Kerr modes with hopping on an infinite chain of linked triangles

The a are boson annihilation operators, with no limit on the numbers n = a†a. H is the sum of h over all shifts of the site numbers by multiples of 3. Enclose the ground-state energy per cell, e₀, for
  (a) h = −8a₁†a₁ + a₂†a₂ − 8a₃†a₃ + 3a₁†²a₁² + 3a₂†²a₂² + a₃†²a₃² − (a₂†a₁ + a₃†a₁ + 4a₁² + 3a₃†a₂ + 8a₂² + 6a₄†a₃ + h.c.)
  (b) h = −4a₁†a₁ + 4a₂†a₂ + 4a₃†a₃ + 3a₁†²a₁² + 3a₂†²a₂² + 2a₃†²a₃² − (3a₂†a₁ + a₃†a₁ + 6a₁² + 2a₃†a₂ + 6a₂² + 2a₄†a₃ + 6a₃² + h.c.)
  (c) h = −4a₁†a₁ − 4a₂†a₂ − 4a₃†a₃ + 2a₁†²a₁² + 3a₂†²a₂² + 3a₃†²a₃² − (6a₂†a₁ + 2a₃†a₁ + 3a₁² + a₃†a₂ + 8a₂² + 2a₄†a₃ + 8a₃² + h.c.)
  (d) h = −8a₁†a₁ − 4a₂†a₂ − 4a₃†a₃ + 2a₁†²a₁² + a₂†²a₂² + a₃†²a₃² − (2a₂†a₁ + 3a₃†a₁ + 3a₁² + 3a₃†a₂ + 3a₂² + 2a₄†a₃ + 2a₃² + h.c.)

Bounds are rounded outwards (lower ones down, upper ones up). Percentages come from the rounded numbers as printed.

(a) With |A|² = A†A, put each term that changes the n's into a square:
  |a₁ − a₂|² = a₁†a₁ + a₂†a₂ − (a₂†a₁ + h.c.)
  (1/6)|3a₁ − 2a₃|² = (3/2)a₁†a₁ + (2/3)a₃†a₃ − (a₃†a₁ + h.c.)
  (1/2)|3a₂ − 2a₃|² = (9/2)a₂†a₂ + 2a₃†a₃ − (3a₃†a₂ + h.c.)
  (1/2)|3a₃ − 4a₄|² = (9/2)a₃†a₃ + 8a₄†a₄ − (6a₄†a₃ + h.c.)
  |−4 + a₁²|² = 16 + a₁†²a₁² − (4a₁² + h.c.)
  (4/7)|−7 + 2a₂²|² = 28 + (16/7)a₂†²a₂² − (8a₂² + h.c.)
Since a†²a² = n(n − 1), what is left, up to shifts, is −44 and a function of each whole number n:
  2n₁(n₁ − 1) − (37/2)n₁ ≥ −105/2, at n₁ = 5
  (5/7)n₂(n₂ − 1) − (9/2)n₂ ≥ −66/7, at n₂ = 4
  n₃(n₃ − 1) − (91/6)n₃ ≥ −196/3, at n₃ = 8
The squares are nonnegative, so adding all this gives e₀ ≥ −7193/42 ≥ −171.2620.

For an upper bound, take coherent states with α = (2, 1.8, 2.8) in every cell, which replace each a and a† by its α. Then ⟨h⟩ = −8·4 + 3.24 − 8·7.84 + 3·16 + 3·10.4976 + 61.4656 − 2·3.6 − 2·5.6 − 8·4 − 6·5.04 − 16·3.24 − 12·5.6 = −150.2016.

Hence −171.2620 ≤ e₀ ≤ −150.2016, a gap of 14% of the trial energy's depth below the vacuum (at 0).

(b) Take
  (3/20)|4a₁ − 5a₂|² = (12/5)a₁†a₁ + (15/4)a₂†a₂ − (3a₂†a₁ + h.c.)
  |a₁ − a₃|² = a₁†a₁ + a₃†a₃ − (a₃†a₁ + h.c.)
  2|a₂ − a₃|² = 2a₂†a₂ + 2a₃†a₃ − (2a₃†a₂ + h.c.)
  2|a₃ − a₄|² = 2a₃†a₃ + 2a₄†a₄ − (2a₄†a₃ + h.c.)
  (3/7)|−7 + 2a₁²|² = 21 + (12/7)a₁†²a₁² − (6a₁² + h.c.)
  (2/7)|−7 + 3a₂²|² = 14 + (18/7)a₂†²a₂² − (6a₂² + h.c.)
  (1/5)|−10 + 3a₃²|² = 20 + (9/5)a₃†²a₃² − (6a₃² + h.c.)
What is left, up to shifts, is −55 and
  (9/7)n₁(n₁ − 1) − (47/5)n₁ ≥ −776/35, at n₁ = 4
  (3/7)n₂(n₂ − 1) − (7/4)n₂ ≥ −75/28, at n₂ = 3
  (1/5)n₃(n₃ − 1) − n₃ ≥ −9/5, at n₃ = 3
So e₀ ≥ −81.65.

For an upper bound, take coherent states with α = (1.8, 1.6, 1.8) in every cell. Then ⟨h⟩ = −4·3.24 + 4·2.56 + 4·3.24 + 3·10.4976 + 3·6.5536 + 2·10.4976 − 6·2.88 − 2·3.24 − 12·3.24 − 4·2.88 − 12·2.56 − 4·3.24 − 12·3.24 = −74.3312.

Hence −81.65 ≤ e₀ ≤ −74.3312, a gap of 9.8% of the trial energy's depth below the vacuum (at 0).

(c) Take
  6|a₁ − a₂|² = 6a₁†a₁ + 6a₂†a₂ − (6a₂†a₁ + h.c.)
  2|a₁ − a₃|² = 2a₁†a₁ + 2a₃†a₃ − (2a₃†a₁ + h.c.)
  |a₂ − a₃|² = a₂†a₂ + a₃†a₃ − (a₃†a₂ + h.c.)
  2|a₃ − a₄|² = 2a₃†a₃ + 2a₄†a₄ − (2a₄†a₃ + h.c.)
  (3/5)|−5 + a₁²|² = 15 + (3/5)a₁†²a₁² − (3a₁² + h.c.)
  (4/9)|−9 + 2a₂²|² = 36 + (16/9)a₂†²a₂² − (8a₂² + h.c.)
  2|−4 + a₃²|² = 32 + 2a₃†²a₃² − (8a₃² + h.c.)
What is left, up to shifts, is −83 and
  (7/5)n₁(n₁ − 1) − 14n₁ ≥ −42, at n₁ = 5
  (11/9)n₂(n₂ − 1) − 11n₂ ≥ −275/9, at n₂ = 5
  n₃(n₃ − 1) − 9n₃ ≥ −25, at n₃ = 5
So e₀ ≥ −1625/9 ≥ −180.5556.

For an upper bound, take coherent states with α = (2.2, 2.2, 2) in every cell. Then ⟨h⟩ = −4·4.84 − 4·4.84 − 4·4 + 2·23.4256 + 3·23.4256 + 3·16 − 12·4.84 − 4·4.4 − 6·4.84 − 2·4.4 − 16·4.84 − 4·4.4 − 16·4 = −162.152.

Hence −180.5556 ≤ e₀ ≤ −162.152, a gap of 11% of the trial energy's depth below the vacuum (at 0).

(d) Take
  2|a₁ − a₂|² = 2a₁†a₁ + 2a₂†a₂ − (2a₂†a₁ + h.c.)
  3|a₁ − a₃|² = 3a₁†a₁ + 3a₃†a₃ − (3a₃†a₁ + h.c.)
  3|a₂ − a₃|² = 3a₂†a₂ + 3a₃†a₃ − (3a₃†a₂ + h.c.)
  2|a₃ − a₄|² = 2a₃†a₃ + 2a₄†a₄ − (2a₄†a₃ + h.c.)
  (3/5)|−5 + a₁²|² = 15 + (3/5)a₁†²a₁² − (3a₁² + h.c.)
  (3/7)|−7 + a₂²|² = 21 + (3/7)a₂†²a₂² − (3a₂² + h.c.)
  (1/4)|−8 + a₃²|² = 16 + (1/4)a₃†²a₃² − (2a₃² + h.c.)
What is left, up to shifts, is −52 and
  (7/5)n₁(n₁ − 1) − 15n₁ ≥ −48, at n₁ = 6
  (4/7)n₂(n₂ − 1) − 9n₂ ≥ −40, at n₂ = 8
  (3/4)n₃(n₃ − 1) − 12n₃ ≥ −54, at n₃ = 8
So e₀ ≥ −194.

For an upper bound, take coherent states with α = (2.4, 2.8, 2.8) in every cell. Then ⟨h⟩ = −8·5.76 − 4·7.84 − 4·7.84 + 2·33.1776 + 61.4656 + 61.4656 − 4·6.72 − 6·6.72 − 6·5.76 − 6·7.84 − 6·7.84 − 4·6.72 − 4·7.84 = −173.5936.

Hence −194 ≤ e₀ ≤ −173.5936, a gap of 12% of the trial energy's depth below the vacuum (at 0).